Ground-state bootstrap of coupled anharmonic modes

On the whole of ℝ², with ħ = 1, H = ½(p_x² + p_y²) + V and
  V = −0.5x² + x⁴ + 0.5y² + y⁴ − 0.25x − 0.1x²y².
Bound the ground energy E₀ on both sides.

Bounds, including derived ones, are rounded outwards (lower ones down, upper ones up). Widths, growth factors and percentages come from the printed numbers, and keep two significant digits.

The ground state is invariant under y → −y. The partial derivatives of V are
  V_x = 4x³ − 0.2xy² − x − 0.25
  V_y = −0.2x²y + 4y³ + y
Stationarity, ⟨[H, O]⟩ = 0, gives
  O = xp_x: ⟨p_x²⟩ = 4⟨x⁴⟩ − 0.2⟨x²y²⟩ − ⟨x²⟩ − 0.25⟨x⟩
  O = yp_y: ⟨p_y²⟩ = −0.2⟨x²y²⟩ + 4⟨y⁴⟩ + ⟨y²⟩
  O = p_x: 4⟨x³⟩ − 0.2⟨xy²⟩ − ⟨x⟩ − 0.25 = 0
So E₀ = ⟨ε⟩, with ε = 3x⁴ − 0.3x²y² + 3y⁴ − x² + y² − 0.375x.

Every state has ⟨O†O⟩ ≥ 0, and the ground state also has ⟨O†[H, O]⟩ ≥ 0, as O cannot lower its energy. For O = ∂_x + W, with a polynomial W, these are ⟨P⟩ ≥ 0 and ⟨N⟩ ≥ 0, where
  P = xV_x + W² − W_x, N = ½V_xx − 2WV_x + 0.5|∇W|², and likewise in the other variables.

From below:
  O = ∂_x − 0.1 + x + 0.2x²: P₁ = 4.04x⁴ − 0.2x²y² + 0.4x³ − 0.04x² − 0.85x − 0.99
  O = ∂_y + 1.5y: P₂ = −0.2x²y² + 4y⁴ + 3.25y² − 1.5
  ε − 0.5P₁ − 0.5P₂ = 0.98x⁴ − 0.1x²y² + y⁴ − 0.2x³ − 0.98x² − 0.625y² + 0.05x + 1.245
This equals 0.82 + vᵀGv, where the positive pivots of G's Gaussian elimination show that it is a sum of squares:
  v = (y², x², x, 1), G = [1, −0.05, 0, −0.3125; −0.05, 0.98, −0.1, −0.51; 0, −0.1, 0.04, 0.025; −0.3125, −0.51, 0.025, 0.425], pivots ≈ 1.0, 0.98, 0.030, 0.017
Hence E₀ ≥ 0.82.

From above:
  O = ∂_x + 2.7x: N₃ = −21.6x⁴ + 1.08x²y² + 11.4x² − 0.1y² + 1.35x + 3.145
  O = ∂_y + 2.5y: N₄ = x²y² − 20y⁴ − 0.1x² + y² + 3.625
  −ε − 0.2N₃ − 0.2N₄ − 0.1V_x = 1.32x⁴ − 0.116x²y² + y⁴ − 0.4x³ + 0.02xy² − 1.26x² − 1.18y² + 0.205x − 1.329
This equals −2.06 + vᵀGv:
  v = (y², x², x, 1), G = [1, −0.058, 0.01, −0.59; −0.058, 1.32, −0.2, −0.65; 0.01, −0.2, 0.04, 0.1025; −0.59, −0.65, 0.1025, 0.731], pivots ≈ 1.0, 1.3, 0.0097, 0.025
Hence E₀ ≤ 2.06.

Give weight 1 to x and y and weight 2 to each momentum. Both conditions, for all O up to a total weight, and stationarity, for products of two such O, form a semidefinite program in the moments. Its least and greatest ⟨H⟩ bound E₀, and its duals are checked exactly. The width between the bounds is relative to the zero-point energy, E₀ − min V ≈ 1.50.

constraints | free moments | lower | upper | width | seconds
⟨V⟩ with position moments only | 8 | −0.2005 | none | — | 0.02
weight 2, without ⟨O†[H, O]⟩ ≥ 0 | 7 | 0.87 | none | — | 0.03
weight 2 (8 operators) | 10 | 0.87 | 1.93 | 0.71 | 0.04
weight 3 (16 operators) | 20 | 1.2907 | 1.353 | 0.042 | 0.08
weight 4 (30 operators) | 30 | 1.296311 | 1.2977 | 9.3×10⁻⁴ | 0.1
weight 5 (50 operators) | 48 | 1.29633983 | 1.2963426 | 1.8×10⁻⁶ | 0.5
weight 6 (80 operators) | 65 | 1.29633991 | 1.29633995 | 2.7×10⁻⁸ | 2

Trial states give E₀ ≤ 1.296367 (Hartree product) and E₀ ≤ 1.29633992 (44 oscillator states a variable). The bootstrap's upper bound passes the first at weight 5.

With constraints left out at weight 4, each bound's distance from the opposite end of the best interval, [1.29633991, 1.29633992], grows by the factor in brackets:

restriction | lower | upper
momenta appear in no product | 1.284 (×430) | 1.93 (×470)
no product of two momenta | 1.29608 (×9.0) | 1.2978 (×1.1)
⟨O†O⟩ only without momenta | 0.95 (×12000) | 1.45 (×110)
no O of weight 4 acts on x | 1.2918 (×160) | 1.340 (×32)
no O of weight 4 acts on y | 1.2951 (×43) | 1.318 (×16)

The same constraints bound other means. The further columns are uncertified.

mean of | certified at weight 4 | a loose optimum at weight 2, without ⟨O†[H, O]⟩ ≥ 0 | Hartree product state
x | [0.1087, 0.1105] | 0.050 | 0.11
x² | [0.3360, 0.3382] | 0.51 | 0.34
y² | [0.25859, 0.25899] | 0.33 | 0.26
x²y² | [0.08733, 0.08816] | 0.17 | 0.088
x⁴ | [0.29608, 0.29660] | 0.26 | 0.30
p_x² | [0.8024, 0.8039] | 0.50 | 0.80

O = y + 0.01x²y − 0.08y³ has zero mean, ⟨O[H, O]⟩ ≤ 0.4465 and ⟨O²⟩ ≥ 0.2319, so E₁ − E₀ ≤ 1.926 (diagonalization gives 1.508). A Gaussian with variances 0.3 and 0.25, centred at (0.09, 0), gives E₀ ≤ 1.3296, above the best upper bound by 2.2% of the zero-point energy. The harmonic approximation min V + ½Σω, with min V ≈ −0.200 and ω ≈ 0.96, 1.81, gives 1.185, which is provably too low.